Branching on symmetry in a 2-RDM bound: one Se–H σ bond and one lone pair of hydrogen selenide with its Se–H3 bond stretched to 1.65 Å

Hydrogen selenide (H₂Se, SMILES [SeH2]), with its Se–H3 bond stretched from 1.44 to 1.65 Å. It lies in the xy plane. We keep 4 electrons in 7 localized RHF/def2-SVP orbitals, and freeze the other 32. Filled in the mean field: 1 = σ(Se–H3), 2 = pz(Se). Empty: 3 = σ*(Se–H3), 4 = outer sd(Se) + sp(H3), 5 = outer dyz(Se), 6 = outer pz(Se), 7 = outer dxz(Se). Outer orbitals lie beyond the valence shells.

H = Σ h_pq E_pq + ½ Σ (pq|rs)(E_pq E_rs − δ_qr E_ps), where E_pq = a_p†a_q + b_p†b_q, and a and b annihilate up and down electrons. Our bounds are for this finite model, defined by these rounded integrals, with h_pq = h_qp, (pq|rs) = (qp|rs) = (rs|pq) and all others zero. Repulsion integrals under 8 were replaced by their mean field. All energies are in millihartree.
h11 = −1771, h22 = −1434, h33 = −1260, h44 = −808, h55 = −806, h66 = −608, h77 = −753, h13 = −50, h14 = 134, h25 = 119, h26 = 178, h27 = 48, h34 = 18, h56 = 20, h57 = 5, h67 = 17
(11|11) = 536, (11|22) = 338, (11|33) = 479, (11|44) = 379, (11|55) = 395, (11|66) = 333, (11|77) = 336, (22|22) = 422, (22|33) = 334, (22|44) = 395, (22|55) = 403, (22|66) = 384, (22|77) = 414, (33|33) = 475, (33|44) = 360, (33|55) = 378, (33|66) = 327, (33|77) = 335, (44|44) = 398, (44|55) = 391, (44|66) = 364, (44|77) = 384, (55|55) = 434, (55|66) = 371, (55|77) = 394, (66|66) = 367, (66|77) = 375, (77|77) = 446
(12|12) = 19, (13|13) = 129, (14|14) = 41, (15|15) = 54, (16|16) = 11, (23|23) = 17, (24|24) = 75, (25|25) = 67, (26|26) = 64, (27|27) = 71, (34|34) = 22, (35|35) = 33, (36|36) = 14, (37|37) = 8, (45|45) = 13, (46|46) = 18, (47|47) = 16, (56|56) = 18, (57|57) = 20, (67|67) = 16
(11|13) = −59, (11|14) = −78, (11|25) = −72, (11|26) = −48, (11|27) = −15, (11|34) = −26, (11|56) = −8, (22|13) = 62, (22|14) = −19, (22|26) = −81, (22|27) = −18, (22|34) = 11, (33|13) = −65, (33|14) = −48, (33|25) = −41, (33|26) = −53, (33|27) = −12, (33|34) = −16, (44|13) = 40, (44|14) = −35, (44|25) = −19, (44|26) = −65, (44|27) = −15, (55|13) = 46, (55|14) = −34, (55|25) = −12, (55|26) = −74, (55|27) = −15, (66|13) = 47, (66|14) = −22, (66|25) = −12, (66|26) = −73, (66|27) = −9, (66|56) = 8, (66|67) = −8, (77|13) = 66, (77|14) = −22, (77|26) = −80, (77|27) = −19, (77|34) = 8, (77|67) = −9
(12|15) = −26, (12|23) = 16, (12|24) = 18, (12|35) = −11, (12|36) = −12, (13|25) = 11, (13|26) = −34, (13|56) = 22, (14|25) = 18, (14|26) = 12, (14|34) = 14, (15|23) = −15, (15|24) = −32, (15|35) = 25, (15|36) = 20, (16|35) = 9, (23|24) = 15, (23|35) = −10, (23|36) = −9, (24|35) = −29, (24|36) = −13, (25|34) = 14, (25|56) = −9, (27|67) = −15, (35|36) = 9

We want a narrow window on the energy E of the lowest singlet. Does symmetry help more than further positivity conditions? The variational 2-RDM (two-electron reduced density matrix) lower bound, or bootstrap, is a semidefinite program. Its unknowns are the one- and two-body moments (expectation values), and it minimizes ⟨H⟩ under conditions that the true state meets. The moments that it finds, the minimizer, need not be those of any state. They can be taken real, and averaged over spin rotations and the changes of orbitals' signs that leave H unchanged. We start with the sum rules ⟨N⟩ = 4, ⟨E_pq N⟩ = 4⟨E_pq⟩ and ⟨S²⟩ = 0, and with ⟨O†O⟩ ≥ 0 for every O that removes two electrons (the P condition), adds two (Q) or moves one (G). Our plan from the start is to branch on a symmetry. In the first step we compare that with some cheap conditions, and then we set a target for the gap. At each later step we try further conditions, going on to larger ones, up to a limit, if none gains much. We shortlist them by their results, and from that list keep the cheapest that meets the target, or else the cheapest that gains at least nine tenths as much as the best.

For orbital 1, say, n1 = E11, m1 = 2 − n1, S1 is its spin, and z1, s1 and d1 project on zero, single and double occupation. A configuration lists the number of electrons in each orbital. The upper bound comes from a trial state, here the lowest singlet eigenvector, at −4178.550. Its main configurations, with their weights rounded down, are 2200000 96.9%, 0220000 1.6%, 2002000 0.25%, 2000002 0.22%, 1101100 0.21%, 2000200 0.18%. Numbers are computed in floating point unless they are called proved. Proved bounds are rounded outwards. Unproved energies and gains can be off by 1 in their last digit, as we round them so that they add up. Working uses the printed numbers, an expectation value given without working uses the unrounded moments, and a 0 may be a small number rounded.

Step 1. P, Q and G give −4180.669, which leaves a gap of 2.119. We show a few of the moments, rounded, in units of 10⁻⁵. We mostly pick ones that differ a lot from the trial state's, or that a test below depends on.
moment | meaning | trial state | minimizer
d4 | orbital 4 doubly occupied | 298 | 426
m1m2 | holes in σ(Se–H3) times holes in pz(Se) | 581 | 1408
m2n3 | holes in pz(Se) times electrons in σ*(Se–H3) | 545 | 1236
S1·S4 | spin correlation of σ(Se–H3) and orbital 4 | −86 | −82
S2·S3 | spin correlation of pz(Se) and σ*(Se–H3) | −63 | −208
E42² | a pair from pz(Se) to orbital 4 | −10196 | −11828
E51² | a pair from σ(Se–H3) to outer dyz(Se) | −4473 | −6233
Against the trial state, the minimizer changes the terms of H that move no electrons by +2.89. Among the others, it saves most on moving a pair from pz(Se) to orbital 4 (−1.22), then a pair from σ(Se–H3) to outer dyz(Se) (−0.95), then a pair from σ(Se–H3) to orbital 4 (−0.67).
With K = n3 + n4 + n5 + n6 + n7 electrons excited, ⟨K(K − 1)⟩/⟨K⟩ would be 1 for double excitations alone. It is 1.03 in the trial state and 1.28 in the minimizer, whose excitations come in larger bunches.

To find the numbered tests, we scan thousands of simple inequalities at the minimizer, and pick a few that it breaks, favouring short ones with a large estimated gain.

(1) W = 3 S2·S4 + 2 S1·S4 vanishes unless orbital 4 has an unpaired electron. If only orbital 2 has one too, W ≥ −9/4, and if only 1 has, W ≥ −3/2. If both have, W is 5/4 in the quartet and −5/4 ± ½√7 in the doublets. So, rounding down, W ≥ −(21/8) s4.
⟨(21/8) s4 + 3 S2·S4 + 2 S1·S4⟩ = (21/8)(136) + 3(−123) + 2(−82) = −176, which is impossible. The trial state gives 159. Mixing in 176/335 ≈ 53% of the trial state would repair it, so alone it can close at most that much of the gap.

Erdahl's T1 condition is ⟨O†O + OO†⟩ ≥ 0 for any sum O of products of three annihilators. The three-body terms cancel. T2 is like T1, but for products of a creator followed by two annihilators. Braces limit O to some orbitals. Three sets in braces give the orbitals for each of O's three factors. Doublet or quartet limits O to that spin. We can ask that a few orbitals have a positive reduced density matrix, with only the electron numbers and spins that the other orbitals can complete. Its higher moments are new unknowns, shared with any other condition on those orbitals.
A condition's cost is its number of Lagrange multipliers: one for an equation or inequality, and r(r + 1)/2 for each spin block with r rows, which makes 3724 for P, Q and G. Its least eigenvalue is that of its matrix at the current minimizer, in the moments' units, with a row for each distinct product of operators. Its gain is the rise in the bound when we add it and solve again. A density matrix has a row for each allowed state. Higher moments are chosen to make the least eigenvalue as large as possible, even where kept conditions share them.
To search for good orbitals for a type of condition, we estimate the gains of many choices, solve with up to three of the most promising, and list the best. Other candidates may just take the orbitals of a numbered test. In all we solve with 10 conditions, and list 6.
condition | cost | least eigenvalue | gain
(1) alone | 1 | – | 0.055
density matrices of {1,3,4} and {1,3,5} | 182 | −10 | 0.412
(1) for every choice of orbitals | 210 | – | 0.111
quartet T2 on {1,2,4,5} | 300 | −62 | 0.384
T1 on {1,3}{1,2,4,5}{2,3,4,5} | 573 | −131 | 0.463
quartet T2 on {1,2,3,4,5,6}†{1,3,4}{2,3,4} | 666 | −126 | 0.582

Now consider symmetry. Every term of H changes the number of electrons in {1,3,4} by an even amount, so an eigenstate can be taken to have a definite parity there, which is that of the number of singly occupied orbitals.
{1,3,4} is even in the trial state, which requires four inequalities. The minimizer does worst on −s1 + s3 + s4 ≥ 0, with ⟨−s1 + s3 + s4⟩ = −349 + 296 + 136 = 83, which passes this test.

We can add the density matrix of such a set with both parities, or branch: solve once with only its even states and once with only its odd ones, and take the lower of the two bounds.
orbitals | both parities | even | odd | gain
{1,3,4} | −4180.425 | −4180.288 | −3922.854 | 0.381
As planned, we branch on {1,3,4}, which gains less than the best of the conditions above, even though we put a low cap on their cost. The density matrix with both parities already gives 0.244 of that gain. Adding all of T1 instead would gain 0.908 at a cost of 6958. The odd branch is already above the trial state, so only the even one needs more work, and its gap is 1.738. We set a target of 0.2. From now on, a density matrix keeps only the states that can occur in that branch.

Step 2. The unit is now 10⁻⁴.
moment | meaning | trial state | minimizer
d5 | outer dyz(Se) doubly occupied | 24 | 33
m1m2 | holes in σ(Se–H3) times holes in pz(Se) | 58 | 163
m2n3 | holes in pz(Se) times electrons in σ*(Se–H3) | 55 | 141
S2·S5 | spin correlation of pz(Se) and outer dyz(Se) | −10 | −11
E51² | a pair from σ(Se–H3) to outer dyz(Se) | −447 | −626
⟨K(K − 1)⟩/⟨K⟩ is 1.35, against 1.03 in the trial state.

The negative eigenvalues of the whole T1 matrix, over spin orbitals, add up to −97 in those units, with most weight on products of the orbitals 123 (14%), 225 (12%), 115 (11%) and 113 (11%). Those of T2 add up to −1293, led by 2†13 (6%), 3†13 (4%), 1†12 (3%) and 3†15 (3%).

(2) The spin of outer dyz(Se) can't pair fully with σ(Se–H3) and pz(Se) at once. They have spin j ≤ 1, and its product with a spin ½ is at least −(j + 1)/2. So S5·(S1 + S2) ≥ −s5.
⟨s5 + S1·S5 + S2·S5⟩ = 25 + (−21) + (−11) = −7, which is impossible. The trial state gives 1.9. So alone it can close at most 7/8.9 ≈ 79% of the gap.

(3) An odd number of electrons in σ(Se–H3) leaves a net spin. With Y = m1 − 1 and T = S1 + 2 S5, Y + 2Tz is odd, so its square is at least 1, and averaging over rotations gives 3Y² + 4T² ≥ 3.
⟨Y²⟩ = ⟨1 − m1 + 2 z1⟩ = 10000 − 408 + 2(186) = 9964
⟨T²⟩ = ⟨¾ s1 + 3 s5 + 4 S1·S5⟩ = ¾(35) + 3(25) + 4(−21) = 17.25
⟨3Y² + 4T² − 3⟩ = 3(9964) + 4(17.25) − 30000 = −39, which is impossible. The trial state gives 62.

T2′ extends T2 by letting each of its two squares add its own single annihilators, on any of the same orbitals, to O. A triangle inequality says that the probabilities of an occupation pattern on three spin orbitals and of its opposite have a nonnegative sum.
We solve with 17 conditions, and list 10.
condition | cost | least eigenvalue | gain
(2) alone | 1 | – | 0.073
(3) for every choice of orbitals | 42 | – | 0.039
(2) for every choice of orbitals | 105 | – | 0.075
T2′ on {2,5}†{1}{2,5} | 115 | −3.9 | 0.115
T2 on {2,5}†{1,4}{2,5} | 172 | −4.8 | 0.162
density matrix of {1,2,4,5} | 375 | −0.89 | 0.818
T2 on {1,3,5} | 423 | −6.0 | 0.132
quartet T2 on {1,2,3,4,5,6}†{1,3,4}{2,3,4} | 666 | −9.7 | 0.305
T1 on {1,2,3}{1,2,3,5}{2,3,4,5} | 685 | −5.7 | 0.148
all triangle inequalities | 728 | −1.5 | 0.039
We keep the density matrix of {1,2,4,5}, and the gap falls to 0.920.

Step 3.
moment | meaning | trial state | minimizer
d6 | outer pz(Se) doubly occupied | 13 | 18
m1m2 | holes in σ(Se–H3) times holes in pz(Se) | 58 | 119
m2n3 | holes in pz(Se) times electrons in σ*(Se–H3) | 55 | 104
S2·S6 | spin correlation of pz(Se) and outer pz(Se) | −13 | −14
E31² | a pair from σ(Se–H3) to σ*(Se–H3) | −2524 | −2576
⟨K(K − 1)⟩/⟨K⟩ is 1.21, against 1.03 in the trial state.

The negative eigenvalues of T1 add up to −51, led by 123 (18%), 226 (18%), 113 (13%) and 224 (10%). Those of T2 add up to −775, led by 2†13 (5%), 3†13 (4%), 3†23 (3%) and 3†16 (3%).

(4) The spin of pz(Se) can couple to outer pz(Se) only while that holds one electron, and S2·S6 is −¾ in a singlet and ¼ in a triplet. So S2·S6 ≥ −¾ s6.
⟨¾ s6 + S2·S6⟩ = ¾(15) + (−14) = −2.75, which is impossible. The trial state gives 0.1.

(5) W = 5 S2·S6 − 3 S1·S6 vanishes unless outer pz(Se) has an unpaired electron. If only orbital 2 has one too, W ≥ −15/4, and if only 1 has, W ≥ −¾. If both have, W is ½ in the quartet and −4 or 3 in the doublets. So W ≥ −4 s6.
⟨4 s6 + 5 S2·S6 − 3 S1·S6⟩ = 4(15) + 5(−14) − 3(4) = −22, which is impossible. The trial state gives 2.3.

We solve with 13 conditions, and list 9.
condition | cost | least eigenvalue | gain
(5) alone | 1 | – | 0.064
(4) alone | 1 | – | 0.055
(4) for every choice of orbitals | 42 | – | 0.055
T2 on {3,6}†{6}{1,2} | 46 | −2.2 | 0.079
density matrix of {1,2,6} | 80 | −0.46 | 0.157
density matrix of {1,2,3,6} | 375 | −0.99 | 0.303
T2 on {1,2,6} | 423 | −2.3 | 0.071
T2′ on {3,5,6}†{1,2}{3,6} | 673 | −4.2 | 0.102
T1 on {1,2,3}{1,2,3}{2,3,4,5,6} | 685 | −1.4 | 0.010
We keep the density matrix of {1,2,3,6}, and the gap falls to 0.617.

Step 4.
moment | meaning | trial state | minimizer
m1 | holes in σ(Se–H3) | 394 | 407
m2 | holes in pz(Se) | 227 | 237
n3 | electrons in σ*(Se–H3) | 364 | 375
E31² | a pair from σ(Se–H3) to σ*(Se–H3) | −2524 | −2566
E51E42 | electrons from σ(Se–H3) to outer dyz(Se) and from pz(Se) to orbital 4 | 852 | 873
Against the trial state, the minimizer changes the terms of H that move no electrons by +1.44. Among the others, it saves most on moving a pair from σ(Se–H3) to σ*(Se–H3) (−0.53), then two electrons from σ(Se–H3) and pz(Se) to orbital 4 and outer dyz(Se) (−0.20), then an electron from pz(Se) to outer dyz(Se) (−0.20).

The negative eigenvalues of T1 add up to −21, led by 123 (19%), 113 (12%), 125 (11%) and 225 (10%). Those of T2 add up to −344, led by 3†13 (4%), 2†13 (4%), 5†13 (3%) and 1†12 (3%).

We solve with 23 conditions, and list 11.
condition | cost | least eigenvalue | gain
T2 on {1,7} | 39 | −0.08 | 0.001
density matrix of {1,3,4,5} | 159 | −0.30 | 0.163
T1 on {1,3,4}{1,3,4}{2,5,6} | 423 | −2.5 | 0.052
T2 on {2,3,7} | 423 | −0.09 | 0.002
all triangle inequalities | 728 | −0.04 | 0.000
T1 on {1,2,3,4,5} | 875 | −0.83 | 0.013
T2 on {2,5,6}†{1,3,4}{2,5,6} | 1863 | −2.8 | 0.068
T1 on {1,3,4,5}{1,2,4,5,6}{2,3,4,5,6} | 2556 | −3.1 | 0.099
T1 on {1,2,3,4,5,6} | 2695 | −3.1 | 0.099
quartet T2 on {1,2,3,4,5,6} | 4095 | −5.8 | 0.349
T2 on {2,3,4,5,6}†{1,2,3}{3,4,5} | 4475 | −3.3 | 0.088
We keep quartet T2 on {1,2,3,4,5,6}, and the gap falls to 0.268.

Step 5.
moment | meaning | trial state | minimizer
m1 | holes in σ(Se–H3) | 394 | 400
m2 | holes in pz(Se) | 227 | 233
n3 | electrons in σ*(Se–H3) | 364 | 370
E31² | a pair from σ(Se–H3) to σ*(Se–H3) | −2524 | −2544
E31E62 | electrons from σ(Se–H3) to σ*(Se–H3) and from pz(Se) to outer pz(Se) | 793 | 812

The negative eigenvalues of T1 add up to −2, led by 113 (49%), 123 (14%), 224 (7%) and 115 (7%). Those of T2 add up to −57, led by 3†13 (7%), 3†15 (4%), 7†77 (3%) and 7†27 (3%).

We solve with 12 conditions, and list 8.
condition | cost | least eigenvalue | gain
density matrix of {1,3,4,5} | 159 | −0.09 | 0.052
density matrix of {1,2,3,7} | 375 | −0.04 | 0.020
all triangle inequalities | 728 | 0.01 | 0.000
T2 on {2,3,6,7}†{2,3}{3,5,7} | 1200 | −0.08 | 0.003
T1 on {1,3}{2,3,4,5}{1,2,4,5,6} | 1264 | −0.07 | 0.000
T2 on {1,2,3,7} | 2380 | −0.22 | 0.008
all of T1 | 6958 | −0.70 | 0.023
T2′ on {2,3,4,5,6}†{1,2,3,4,6}{1,2,5,6,7} | 28650 | −2.3 | 0.108
We keep T2′ on {2,3,4,5,6}†{1,2,3,4,6}{1,2,5,6,7}, and the gap falls to 0.160.

That meets the target. Without branching, the same additions and the density matrix of {1,3,4} with both parities would leave 0.191. For comparison, the even branch would leave 1.157 with all of T1 at a cost of 6958, or 0.027 with all of T2′ at a cost of 74781.

For the conditions that we kept, the Lagrange multipliers write H as a constant plus terms with nonnegative expectation values (a sum-of-squares certificate, too long to print). Rounding them and the trial state, checking in exact arithmetic and rounding the result outwards proves that the odd branch is at least −3922.854, and that −4178.710 ≤ E ≤ −4178.549.
Evaluating the certificate in the trial state shows where the remaining gap is, rounded so as to add up: 0.010 in P, 0.008 in Q, 0.064 in G, 0.003 in the density matrix of {1,3,4}, 0.008 in the density matrix of {1,2,4,5}, 0.007 in the density matrix of {1,2,3,6}, 0.028 in quartet T2 on {1,2,3,4,5,6} and 0.032 in T2′ on {2,3,4,5,6}†{1,2,3,4,6}{1,2,5,6,7}.